LiHe⁴⁺ at a bond length of 0.5 in a trap: a lower bound from the local energy, built term by term

An electron moves around two fixed nuclei on the z axis: A, of charge 3, at z = −0.25, and B, of charge 2, at z = 0.25. Its distances are a from A, b from B and r from the origin. A harmonic trap of frequency 4 is centred on the origin. E is the ground-state energy. In atomic units, without the constant Coulomb energy between A and B,
  H = −∇²/2 + V, with V = −3/a − 2/b + 8r².
A large variational calculation gives E ≈ −6.92138 (computed). The task is to prove a lower bound without a basis set.

Use the prolate spheroidal coordinates λ = 2(a + b) and μ = 2(a − b), and let p = λ² − μ², so that λ ≥ 1, −1 ≤ μ ≤ 1 and V = (−1 + λ² + μ²)/2 − 20λ/p + 4μ/p. The lowest state is unique and has no nodes, so it is a function of λ and μ. With Δ = ∇²,
  |∇λ|² = 16(λ² − 1)/p, |∇μ|² = 16(1 − μ²)/p, ∇λ·∇μ = 0, Δλ = 32λ/p, Δμ = −32μ/p.

The local energy of φ = exp(−S) is
  W = Hφ/φ = V + ΔS/2 − |∇S|²/2.
For any state ψ of this form, integration by parts gives ⟨ψ|H − W|ψ⟩ = ∫|∇ψ − ψ∇φ/φ|²/2 ≥ 0, so E ≥ inf W (Barta's inequality). Here S must be finite inside the region. It may have cusps, but no kink across a surface, which would add a delta function to W. W is concave in the coefficients of S, so optimizing them is a convex problem with one constraint for each configuration, and only a few constraints are active. Adding a multiple of f to S changes W at the rate Δf/2 − ∇S·∇f. It can raise the best bound by at most its coefficient times the sum of these rates, weighted by the active constraints' Lagrange multipliers. Limits are for ε → 0⁺. Where W diverges, the constraint is that its leading coefficient is not negative, and the rates are those of that coefficient. The rates use the printed coefficients. Multipliers and optimized values are only computed. The multipliers add up to 1, apart from those where W diverges, and negligible ones are left out. “Proved” means that W ≥ the bound, with its denominators cleared, was verified rigorously for all configurations by Bernstein subdivision. Proved bounds are rounded down, and the gaps and their percentages come from the bounds and E as printed.

Start with S = αλ + βμ, for which
  W = −8α²(λ² − 1)/p − 8β²(1 − μ²)/p + (−1 + λ² + μ²)/2 + 4(4α − 5)λ/p + 4(1 − 4β)μ/p.
With β = 0.25 and α = 1.3, E ≥ −11.5 is proved, which leaves a gap of 4.6 to the computed E.
At the optimum, the active constraints are:
  (1) λ = 1.46, μ = 1 (on the axis, 0.12 from B): multiplier 0.5
  (2) λ = 1.46, μ = −1 (on the axis, 0.12 from A): multiplier 0.5
Constraint (1) lies on μ = 1, where
  W = −8α² + λ²/2 + 4(1 − 4β)/(λ² − 1) + 4(4α − 5)λ/(λ² − 1).

Each new term comes from a scan of simple ones, with constants sized from the variational wave function. Every candidate in turn is added, with all the coefficients roughly optimized, and one is picked by how much of the gap it closes, with a penalty for a long Δf. The other candidates shown are sampled afterwards, favouring those that gain, but leaving out any that beat it or nearly tie. Pairs of the candidates shown are tried too, though some may be skipped. A pair is kept only if it looks clearly better than those tried that include the term picked and have no tiny coefficient. The search also tries dropping a term that it added earlier, or changing any constant in it. These tries are reported only when they are adopted.

Round 1. About 55 candidates are tried for a term γf, including these:
  f = μ³, Δf = 96(μ − 2μ³)/p.
  f = 1/(5 + λ − μ), Δf = −160/((5 + λ − μ)³(λ − μ)).
  f = λμ², Δf = 32(λ − 2λμ²)/p.
  f = ln(4 − μ), Δf = (32μ/(4 − μ) − 16(1 − μ²)/(4 − μ)²)/p.
  f = μ²/(5 + λ), Δf = (32(1 − 3μ²)/(5 + λ) − 32λμ²/(5 + λ)² + 32μ²(λ² − 1)/(5 + λ)³)/p.
With all the coefficients optimized again:
  f | rates at (1), (2) | weighted sum | best γ | bound
  μ³ | −42, 42 | 0 | no gain (meaning under about 1% of what is left to gain)
  1/(5 + λ − μ) | −0.37, 0.30 | −0.035 | no gain
  λμ² | −41, −41 | −41 | −0.098 | −8.2
  ln(4 − μ) | 4.7, −2.8 | 0.95 | 5.2 | −7.9
  μ²/(5 + λ) | −4.3, −4.3 | −4.3 | −1.0 | −8.0
Keep ln(4 − μ), so that S = αλ + βμ + γ ln(4 − μ).
With γ = 5, β = 1.54 and α = 1.06, E ≥ −7.89 is proved, which leaves a gap of 0.97.
At the optimum, the active constraints are:
  (1) λ = 1.58, μ = 0.31 (0.32 from B): multiplier 0.78
  (2) λ = 1.58, μ = −1 (on the axis, 0.15 from A): multiplier 0.22
Constraint (2) lies on μ = −1, where
  W = −8α² + λ²/2 + 4(20β − 4γ − 5)/(5(λ² − 1)) + 4(4α − 5)λ/(λ² − 1).

Round 2. About 55 candidates are tried for a term δf, including these:
  f = 1/(2 − μ), Δf = (32(1 − μ²)/(2 − μ)³ − 32μ/(2 − μ)²)/p.
  f = λ², Δf = 32(3λ² − 1)/p.
  f = ln(1 + λ²), Δf = (32(3λ² − 1)/(1 + λ²) + 64(λ² − λ⁴)/(1 + λ²)²)/p.
  f = ln(5 + λ + μ), Δf = (32(λ − μ)/(5 + λ + μ) + 16(μ² − λ²)/(5 + λ + μ)²)/p.
  f = μ⁴/λ, Δf = 32(6μ²/λ − μ⁴/λ³ − 10μ⁴/λ)/p.
With all the coefficients optimized again:
  f | rates at (1), (2) | weighted sum | best δ | bound
  1/(2 − μ) | 0.13, 1.2 | 0.37 | 0.18 | −7.81
  λ² | 9.8, 16 | 11 | 0.074 | −7.04
  ln(1 + λ²) | −1.3, −2.0 | −1.5 | −0.58 | −7.15
  ln(5 + λ + μ) | −0.636, 1.65 | −0.13 | −1.3 | −7.79
  μ⁴/λ | 2.0, −23 | −3.5 | −0.0054 | −7.86
Keep λ², so that S = αλ + βμ + γ ln(4 − μ) + δλ².
With δ = 0.075, γ = 4.5, β = 1.406 and α = 0.845, E ≥ −7.049 is proved, which leaves a gap of 0.13.
At the optimum, the active constraints are:
  (1) λ = 2.08, μ = 0.3 (0.45 from B): multiplier 0.79
  (2) λ = 1.06, μ = 0.3 (0.19 from B): multiplier 0.19
  (3) λ = 1.05, μ = −1 (on the axis, 0.013 from A): multiplier 0.02

Round 3. Try other constants in the term ln(4 − μ), written as ln(1 + k − μ):
  k = 0.5: −7.670
  k = 1: −7.353
  k = 10: −6.992
Keep k = 10, so that S = αλ + βμ + γ ln(11 − μ) + δλ².
With δ = 0.075, γ = 32, β = 3.19 and α = 0.841, E ≥ −6.995 is proved, which leaves a gap of 0.074.
At the optimum, the active constraints are:
  (1) λ = 2.09, μ = −0.52 (0.39 from A): multiplier 0.36
  (2) λ = 2.1, μ = 1 (on the axis, 0.28 from B): multiplier 0.32
  (3) λ = 1.07, μ = −0.51 (0.14 from A): multiplier 0.32

Round 4. About 50 candidates are tried for a term ηf, including these:
  f = ln(λ), Δf = 16(1/λ² + 1)/p.
  f = ln(10 + λ²), Δf = (32(3λ² − 1)/(10 + λ²) + 64(λ² − λ⁴)/(10 + λ²)²)/p.
  f = 1/(4 + μ), Δf = (32μ/(4 + μ)² + 32(1 − μ²)/(4 + μ)³)/p.
  f = 1/(4 − μ), Δf = (32(1 − μ²)/(4 − μ)³ − 32μ/(4 − μ)²)/p.
  f = λμ, Δf = 0.
  f = μ², Δf = 32(1 − 3μ²)/p.
  f = ln(3 + λ²), Δf = (32(3λ² − 1)/(3 + λ²) + 64(λ² − λ⁴)/(3 + λ²)²)/p.
With all the coefficients optimized again:
  f | rates at (1), (2), (3) | weighted sum | best η | bound
  ln(λ) | −4.87, −5.93, 14.5 | 0.99 | 0.018 | −6.985
  ln(10 + λ²) | −1.7, −2.1, 3.4 | −0.20 | −0.12 | −6.979
  1/(4 + μ) | −0.0031, 0.19, 0.0078 | 0.062 | 0.71 | −6.958
  1/(4 − μ) | 0.073, −0.52, 0.33 | −0.035 | −1.6 | −6.952
  λμ | 5.4, −18, −4.5 | −5.3 | no gain
  μ² | 2.0, −9.4, 9.6 | 0.78 | 0.070 | −6.949
  ln(3 + λ²) | −4.3, −5.3, 8.9 | −0.40 | −0.036 | −6.985
Keep μ², so that S = αλ + βμ + γ ln(11 − μ) + δλ² + ημ².
With η = 0.07, δ = 0.0755, γ = 48.47, β = 4.692 and α = 0.8364, E ≥ −6.951 is proved, which leaves a gap of 0.030.
At the optimum, the active constraints are:
  (1) λ = 2.1, μ = −0.3 (0.45 from A): multiplier 0.742
  (2) λ = 1.1, μ = −0.3 (0.20 from A): multiplier 0.16
  (3) λ = 1.08, μ = 0.75 (0.083 from B): multiplier 0.07
  (4) λ = 1.1, μ = −1 (on the axis, 0.025 from A): multiplier 0.02
  (5) λ = 2.1, μ = 0.8 (0.33 from B): multiplier 0.008

Round 5. About 45 candidates are tried for a term ζf, including these:
  f = ln(3 + λ²).
  f = ln(λ).
  f = 1/(1.5 − μ), Δf = (32(1 − μ²)/(1.5 − μ)³ − 32μ/(1.5 − μ)²)/p.
  f = μ/λ², Δf = −96μ/(λ⁴p).
  f = ln(10 + λ²).
With all the coefficients optimized again:
  f | rates at (1), (2), (3), (4), (5) | weighted sum | best ζ | bound
  ln(3 + λ²) | −4.2, 6.9, 13, 37, −4.8 | −0.40 | −0.034 | −6.9432
  ln(λ) | −4.7, 10, 21, 55, −5.3 | 0.64 | 0.017 | −6.9434
  1/(1.5 − μ) | 0.55, 2.1, −9.3, 12, −2.6 | 0.31 | no gain
  μ/λ² | −1.0, 3.6, −39, 130, 2.3 | −0.28 | no gain
  ln(10 + λ²) | −1.64, 2.70, 4.99, 14.4, −1.88 | −0.16 | −0.12 | −6.9372
Keep ln(10 + λ²), so that S = αλ + βμ + γ ln(11 − μ) + δλ² + ημ² + ζ ln(10 + λ²).
With ζ = −0.12, η = 0.07, δ = 0.082, γ = 48.42, β = 4.6873 and α = 0.8478, E ≥ −6.9378 is proved, which leaves a gap of 0.016.
At the optimum, the active constraints are:
  (1) λ = 2.5, μ = −0.3 (0.55 from A): multiplier 0.4194
  (2) λ = 1.3, μ = −0.3 (0.25 from A): multiplier 0.38
  (3) λ = 1.29, μ = 0.75 (0.14 from B): multiplier 0.13
  (4) λ = 1.3, μ = −1 (on the axis, 0.075 from A): multiplier 0.07
  (5) λ = 2.5, μ = 0.8 (0.43 from B): multiplier 0.0006

Round 6. About 45 candidates are tried for a term κf, including these:
  f = 1/λ², Δf = 32(1/λ² − 3/λ⁴)/p.
  f = ln(3 + λ² − μ²), Δf = (64(λ² − μ² − λ⁴ + μ⁴)/(3 + λ² − μ²)² − 32(2 − 3λ² − 3μ²)/(3 + λ² − μ²))/p.
  f = μ⁵, Δf = 160(2μ³ − 3μ⁵)/p.
  f = ln(0.5 + λ + μ), Δf = (32(λ − μ)/(0.5 + λ + μ) + 16(μ² − λ²)/(0.5 + λ + μ)²)/p.
  f = λμ⁴, Δf = 96λ(2μ² − 3μ⁴)/p.
  f = ln(1.5 − μ), Δf = (32μ/(1.5 − μ) − 16(1 − μ²)/(1.5 − μ)²)/p.
With all the coefficients optimized again:
  f | rates at (1), (2), (3), (4), (5) | weighted sum | best κ | bound
  1/λ² | 2.3, 1.9, 2.3, 4.4, 2.6 | 2.3 | 0.0033 | −6.9312
  ln(3 + λ² − μ²) | −6.4, 1.6, 8.1, 23, −7.0 | 0.58 | no gain
  μ⁵ | −0.64, −2.5, 8.9, 120, 0.47 | 8.3 | 0.00053 | −6.9333
  ln(0.5 + λ + μ) | −4.89, 0.167, −2.25, 33.5, −4.10 | 0.063 | no gain
  λμ⁴ | 3.1, 6.5, 5.8, −110, −6.7 | −3.2 | −0.00016 | −6.9369
  ln(1.5 − μ) | −0.324, −1.25, 9.46, −9.28, 2.29 | −0.029 | no gain
Keep 1/λ², so that S = αλ + βμ + γ ln(11 − μ) + δλ² + ημ² + ζ ln(10 + λ²) + κ/λ².
With κ = 0.003, ζ = −0.18, η = 0.07, δ = 0.08357, γ = 48.39, β = 4.6846 and α = 0.8595, E ≥ −6.9317 is proved, which leaves a gap of 0.010.
At the optimum, the active constraints are:
  (1) λ = 1.43, μ = −0.29 (0.29 from A): multiplier 0.598
  (2) λ = 2.65, μ = −1 (on the axis, 0.41 from A): multiplier 0.28
  (3) λ = 1.44, μ = −1 (on the axis, 0.11 from A): multiplier 0.06
  (4) λ = 1, μ = 0.75 (between A and B, 0.063 from B): multiplier 0.05
  (5) λ = 2.6, μ = 0.8 (0.45 from B): multiplier 0.01
  (6) λ = 1, μ = −0.3 (between A and B, 0.18 from A): multiplier 0.002
Constraint (4) lies on λ = 1, where
  W = 16η + μ²/2 + 4(44α + 88δ + 8ζ − 88κ − 55)/(11(1 − μ²)) + 4(1 − 4β)μ/(1 − μ²) − 32ημ²/(1 − μ²) + 16γμ/((1 − μ²)(11 − μ)) − 8γ/(11 − μ)² − 8(β + 2ημ − γ/(11 − μ))².

Round 7. About 45 candidates are tried for a term νf, including these:
  f = 1/(1.5 − μ).
  f = μ⁴, Δf = 64(3μ² − 5μ⁴)/p.
  f = λμ⁴.
  f = λμ³, Δf = 32λ(3μ − 5μ³)/p.
  f = μ⁵.
With all the coefficients optimized again:
  f | rates at (1), (2), (3), (4), (5), (6) | weighted sum | best ν | bound
  1/(1.5 − μ) | 1.2, 0.43, 2.4, −13, −1.6, 2.6 | 0.32 | 0.00087 | −6.9311
  μ⁴ | 3.8, −11, −60, 5.9, −0.77, 8.7 | −4.1 | −0.00039 | −6.9304
  λμ⁴ | 5.5, −41, −81, 17, −6.9, 8.8 | −12 | no gain
  λμ³ | −9.5, 34, 60, 3.3, −11, −15 | 7.5 | no gain
  μ⁵ | −1.8, 13, 75, 22, 0.43, −4.3 | 8.2 | 0.00055 | −6.9273
Keep μ⁵, so that S = αλ + βμ + γ ln(11 − μ) + δλ² + ημ² + ζ ln(10 + λ²) + κ/λ² + νμ⁵.
With ν = 0.00055, κ = 0.003, ζ = −0.18, η = 0.081, δ = 0.0836, γ = 51.01, β = 4.92276 and α = 0.85915, E ≥ −6.9275 is proved, which leaves a gap of 0.0061.

In all, S = 0.85915λ + 4.92276μ + 51.01 ln(11 − μ) + 0.0836λ² + 0.081μ² − 0.18 ln(10 + λ²) + 0.003/λ² + 0.00055μ⁵
gives E ≥ −6.9275. The gap is 0.13% of the first one. Optimized, all the terms give −6.9273, and leaving out one that was added earlier would give:
  without ln(11 − μ): −6.993
  without λ²: −7.15
  without μ²: −6.952
  without ln(10 + λ²): −6.943
  without 1/λ²: −6.9333